Contact forces on a line: energy bounds for ABCD with masses 4 : 1 : 6 : 1

Particles on a continuous line, at zero total momentum, have H = Σpᵢ²/2mᵢ − Σgᵢⱼ δ(xᵢ − xⱼ), with ħ = 1, masses m_A = 4, m_B = 1, m_C = 6 and m_D = 1, and couplings g_AB = 1, g_AC = 3, g_AD = 3, g_BC = 2, g_BD = 1 and g_CD = 4. Bound the bottom E of the spectrum of ABCD, and test its stability.

Bounds given as decimals are rounded outwards (lower ones down, upper ones up), and decimal values of ε down. Percentages come from the printed numbers.

Pairs. If the kinetic energy is shared out as Σaᵢⱼpᵢⱼ², with pᵢⱼ conjugate to xᵢ − xⱼ, each attractive pair contributes at least −g²/4a. With μ the reduced mass, the naive a = 1/(6μ) drops the pairs' overall motion, and Hall and Post's a = (mᵢ + mⱼ)/(2μΣm) does not. Their optimized version also mixes spectators' momenta into each pᵢⱼ (particles are numbered alphabetically). Percentages are gaps to the best upper bound, relative to its size.
The attractive pairs AB, AC, AD, BC, BD and CD get a = (5/24, 5/72, 5/24, 7/36, 1/3, 7/36) and E ≥ −6/5 − 162/5 − 54/5 − 36/7 − 3/4 − 144/7 ≥ −70.87 (113%), or a = (25/96, 25/144, 25/96, 49/144, 1/6, 49/144) and E ≥ −24/25 − 324/25 − 216/25 − 144/49 − 3/2 − 576/49 ≥ −38.76 (16%). With p₁₂ = (p₁ − p₂)/2 + (173/420)p₃ + (43/105)p₄, p₁₃ = (p₁ − p₃)/2 − (7/60)p₂ − (1/10)p₄, p₁₄ = (p₁ − p₄)/2 + (10/39)p₂ + (7/26)p₃, p₂₃ = (p₂ − p₃)/2 − (90/203)p₁ − (89/203)p₄, p₂₄ = (p₂ − p₄)/2 − (33/125)p₁ − (131/500)p₃ and p₃₄ = (p₃ − p₄)/2 + (1/3)p₁ + (47/144)p₂, the shares can be a = (0.16193, 0.18024, 0.29151, 0.31129, 0.17162, 0.37109), rounded down, and E ≥ −37.20 (12%).

Orderings. Cut space into the orderings of the particles, and split each contact's g into shares y and y′ for the two orderings that meet there. In one ordering, give the particles numbers u that step up by y from left to right. Completing the squares |∂ᵢΨ + 2mᵢuᵢΨ|², with Σmu shifted to 0, absorbs those shares and leaves the energy ε = −2[Σmu² − (Σmu)²/Σm], so E ≥ min ε. One choice is y = g/2. Another is Barta's, 2mᵢuᵢ = −∂ᵢ ln ψ for ψ = exp(−Σκᵢⱼ|xᵢ − xⱼ|) with κ = μg, and then ε is ψ's local energy. Mirror images are counted together.
Here κ = 4/5 (AB), 36/5 (AC), 12/5 (AD), 12/7 (BC), 1/2 (BD) and 24/7 (CD).
ordering | ε for y = g/2 | 2mu from ψ | its ε
ABCD | −143/6 | −52/5, −99/70, 192/35, 443/70 | −37.06
ABDC | −377/8 | −52/5, −99/70, −37/70, 432/35 | −27.36
ACBD | −539/24 | −52/5, 72/35, 141/70, 443/70 | −35.93
ACDB | −305/8 | −52/5, 72/35, 373/70, 211/70 | −32.62
ADBC | −1043/24 | −52/5, −107/70, −29/70, 432/35 | −27.47
ADCB | −141/2 | −52/5, −107/70, 312/35, 211/70 | −25.86
BACD | −28 | −211/70, −44/5, 192/35, 443/70 | −36.76
BADC | −214/3 | −211/70, −44/5, −37/70, 432/35 | −27.06
BCAD | −82/3 | −211/70, −312/35, 28/5, 443/70 | −35.12
BDAC | −827/24 | −211/70, −373/70, −4, 432/35 | −33.44
CABD | −161/8 | −432/35, 4, 141/70, 443/70 | −36.75
CBAD | −64/3 | −432/35, 29/70, 28/5, 443/70 | −36.73
Halving is limited by BADC, where u = (0, 1/2, 2, 4) and E ≥ −2[101 − 28²/12] = −214/3 (114%). Barta's choice is limited by ABCD, and gives E ≥ −37.06 (11%).

Best shares. Maximizing min ε, with y + y′ ≥ g at each contact, is a convex problem, whose solution is rounded here. The last column compares its multipliers with the orderings' probabilities in the best one-term trial state, each rounded so that they add up to 1.
ordering | y | ε | probability
ABCD | 0.573, 1.172, 2.423 | −33.38 | 0.050 / 0.047
ABDC | 0.597, 0.383, 1.577 | −33.39 | 0.021 / 0.022
ACBD | 1.486, 0.828, 1.937 | −33.41 | 0.072 / 0.068
ACDB | 1.505, 2.414, −0.937 | −33.39 | 0.130 / 0.131
ADBC | 0.818, 0.617, 1.162 | −33.38 | 0.021 / 0.022
ADCB | 0.762, 1.586, 0.838 | −33.41 | 0.082 / 0.091
BACD | 0.427, 1.523, 2.486 | −33.38 | 0.171 / 0.167
BADC | 0.403, 0.859, 1.514 | −33.39 | 0.073 / 0.077
BCAD | 0.805, 1.477, 2.238 | −33.40 | 0.164 / 0.167
BDAC | −0.971, 2.141, 1.495 | −33.39 | 0.112 / 0.111
CABD | 1.514, 0.462, 1.971 | −33.39 | 0.062 / 0.057
CBAD | 1.195, 0.538, 2.182 | −33.37 | 0.042 / 0.040
So E ≥ −33.41, and with six decimals in y, E ≥ −33.387 (0.21%, 0.08 s).

Upper bounds. The state exp(−Σ c × gap between neighbours) is continuous if each rate c depends only on the two groups that the gap separates, and an ordering then has weight Π1/c, as does its mirror image.
Barta's ψ has c = 52/5 (A|BCD), 211/70 (B|ACD), 432/35 (C|ABD), 443/70 (D|ABC), 827/70 (AB|CD), 292/35 (AC|BD) and 167/14 (AD|BC), and the weighted mean of its unrounded ε gives E ≤ −33.22. Rates (11, 3.1, 13, 6, 12, 8.3, 12) give −33.241, and a sum of six such terms gives −33.317 (9.3 s).

Result. The same method bounds the fragments, whose energies are the break-up thresholds. For the whole cluster, −33.387 ≤ E ≤ −33.317. The thresholds obey E(ACD) ≥ −27.823, E(ABC) ≥ −14.362, E(BD) + E(AC) ≥ −11.050 and E(BCD) ≥ −9.968, and the rest are no lower than the last, so ABCD is stable by at least 5.4.